Confining the equilibrium size of ³B₂ in two electrons on three charges 2/3 (isosceles triangle with apex angle 120°)

Two electrons move in the continuum around fixed point charges: X(1) and X(3) are each a distance R from X(2), at an angle of 120°. In atomic units Ĥ = h₁ + h₂ + 1/r₁₂ + C/R, with h = −∇²/2 − (2/3)/r_X(1) − (2/3)/r_X(2) − (2/3)/r_X(3). Here C/R is the centres' exact repulsion, so C is 2·(4/9)/1 + (4/9)/1.732 ≈ 1.145. The point group is C2v, with X(1) at (0, 0.87, −0.17)R, X(2) at (0, 0, 0.33)R and X(3) at (0, −0.87, −0.17)R. E(R) is the lowest level in ³B₂ (transforming like y). Where is its minimum, with the shape held fixed?

Bounds are rounded outwards (lower ones down, upper ones up), C is rounded down in the bound for small R, and each chord's constant term comes from its rounded slope. Gaps and percentages come from the printed numbers, and the gaps are rounded up.

At each size, h is replaced by certified lower bounds on its levels, and 1/r₁₂ by the smaller (Q r₁₂ Q)⁻¹ on a set Q of orbital pairs. That is Bazley's lower bound on E, and it also gives a ρ below the next level. A normalized ψ of K correlated Gaussians gives the upper bound λ, with residual r = (Ĥ − λ)ψ. For a shift c that makes Ĥ + c positive, (Ĥ − E)(Ĥ − ρ)/(Ĥ + c) ≥ 0. This weighted form of Temple's inequality puts E within the gap μ(ρ + c)/(ρ − λ) of λ, for a certified μ ≥ ⟨r|(Ĥ + c)⁻¹|r⟩, rounded up far enough to cover the rounding of λ. An uncertified scan with a small basis locates the well and guides the choice of sizes. At R = 2.73, where ρ = −0.407 and c = 1.791:

K | λ | weighted gap
8 | −0.5930 | 0.00683·1.384/0.1860 ≤ 0.0509
16 | −0.5956 | 0.00144·1.384/0.1886 ≤ 0.0106
32 | −0.59617 | 0.000188·1.384/0.18917 ≤ 0.00138
64 | −0.596247 | 2.22×10⁻⁵·1.384/0.189247 ≤ 0.000163
128 | −0.5962548 | 2.77×10⁻⁶·1.384/0.1892548 ≤ 0.0000203
256 | −0.59625565 | 3.78×10⁻⁷·1.384/0.18925565 ≤ 0.00000277

The well's lowest upper bound is U = −0.59625565, at R = 2.73. Other sizes, each with its own c, can do with fewer Gaussians where they lie well above that:

R | Bazley | ρ | K | λ | weighted gap | best lower bound L | seconds
0.9 | −0.2085 | −0.124 | 8 | −0.2008 | 0.0111·2.864/0.0768 ≤ 0.4140 | −0.2085 | 11
1.8 | −0.5573 | −0.390 | 16 | −0.5532 | 0.00173·1.744/0.1632 ≤ 0.0185 | −0.5573 | 12
2.38 | −0.5951 | −0.408 | 64 | −0.592286 | 2.20×10⁻⁵·1.481/0.184286 ≤ 0.000177 | −0.592463 | 15
2.61 | −0.5978 | −0.408 | 128 | −0.5958651 | 2.73×10⁻⁶·1.424/0.1878651 ≤ 0.0000207 | −0.5958858 | 24
2.69 | −0.5985 | −0.408 | 256 | −0.59621908 | 3.48×10⁻⁷·1.417/0.18821908 ≤ 0.00000262 | −0.59622170 | 68
2.713 | −0.5983 | −0.407 | 256 | −0.59625084 | 3.62×10⁻⁷·1.401/0.18925084 ≤ 0.00000268 | −0.59625352 | 67
2.73 | −0.5983 | −0.407 | 256 | −0.59625565 | 3.78×10⁻⁷·1.384/0.18925565 ≤ 0.00000277 | −0.59625842 | 65
2.74 | −0.5989 | −0.406 | 256 | −0.59625130 | 3.42×10⁻⁷·1.406/0.19025130 ≤ 0.00000253 | −0.59625383 | 57
2.76 | −0.5988 | −0.406 | 256 | −0.59622698 | 3.81×10⁻⁷·1.389/0.19022698 ≤ 0.00000279 | −0.59622977 | 56
2.83 | −0.5976 | −0.405 | 128 | −0.5959867 | 2.67×10⁻⁶·1.381/0.1909867 ≤ 0.0000194 | −0.5960061 | 23
3.05 | −0.5962 | −0.403 | 64 | −0.593917 | 1.94×10⁻⁵·1.332/0.190917 ≤ 0.000136 | −0.594053 | 15
3.8 | −0.5808 | −0.401 | 32 | −0.57847 | 0.000187·1.248/0.17747 ≤ 0.00132 | −0.57979 | 12
6.5 | −0.5187 | −0.467 | 8 | −0.5149 | 0.00605·1.107/0.0479 ≤ 0.1399 | −0.5187 | 8.2
14 | −0.4735 | −0.464 | 8 | −0.4716 | 0.000319·1.185/0.0076 ≤ 0.0498 | −0.4735 | 12
30 | −0.4574 | −0.453 | 8 | −0.45701 | 0.000304·1.239/0.00401 ≤ 0.09393 | −0.4574 | 25

Scaling lengths by R turns R²Ĥ into a kinetic energy plus R times a fixed potential, so R²E is concave and lies above its chords. Between sizes a and b, R²(E − U) is therefore at least its own chord less |U|(R − a)(b − R). Give each size with L > U the reach w = R√((L − U)/|U|), rounded down. By Cauchy–Schwarz, E stays above U between two sizes whose reaches add up to more than the step between them:

R | L − U | w | w + next w, against the step
0.9 | 0.38775565 | 0.725 | 1.185 > 0.9
1.8 | 0.03895565 | 0.46 | 0.649 > 0.58
2.38 | 0.00379265 | 0.189 | 0.254 > 0.23
2.61 | 0.00036985 | 0.065 | 0.0852 > 0.08
2.69 | 0.00003395 | 0.0202 | 0.02532 > 0.023
2.713 | 0.00000213 | 0.00512 | —
2.73 | −0.00000277 | no reach | —
2.74 | 0.00000182 | 0.00478 | 0.02288 > 0.02
2.76 | 0.00002588 | 0.0181 | 0.0759 > 0.07
2.83 | 0.00024955 | 0.0578 | 0.2428 > 0.22
3.05 | 0.00220265 | 0.185 | 0.816 > 0.75
3.8 | 0.01646565 | 0.631 | 2.971 > 2.7
6.5 | 0.07755565 | 2.34 | 8.69 > 7.5
14 | 0.12275565 | 6.35 | 20.75 > 16
30 | 0.13885565 | 14.4 | —

For small R, uniting the centres and dropping the electrons' repulsion (1s 2s, charge 2) gives E ≥ −2.5 + 1.1454/R, which is at least −0.21 up to R = 0.5. Its reach there is 0.402, and 1.127 > 0.4 joins it to R = 0.9. For large R, the lowest level of h is above −0.2668 at R = 30 and never falls on stretching (Lieb and Simon), so from there on E ≥ −0.5336 > U. Over all R, then, E is lowest between R = 2.713 and 2.74 (±0.50%). The chords there, rounded down to R²E ≥ 4.42197377 − 3.24755610R and 4.45072468 − 3.25808757R, keep E above −0.5962621 and −0.5962588, so that minimum is in [−0.5962621, −0.59625565]. The minimum is between 0.15181120 and 0.1518177 below separated centres with one 1s electron on a charge 2/3 and one 1s electron on another charge 2/3 (−2/9 − 2/9 = −4/9), a depth known to ±0.0021%. Other ways of breaking up, or of changing shape, may lie lower. Bazley's bounds alone first exceed U at R = 2.38 and 3.05, going outwards.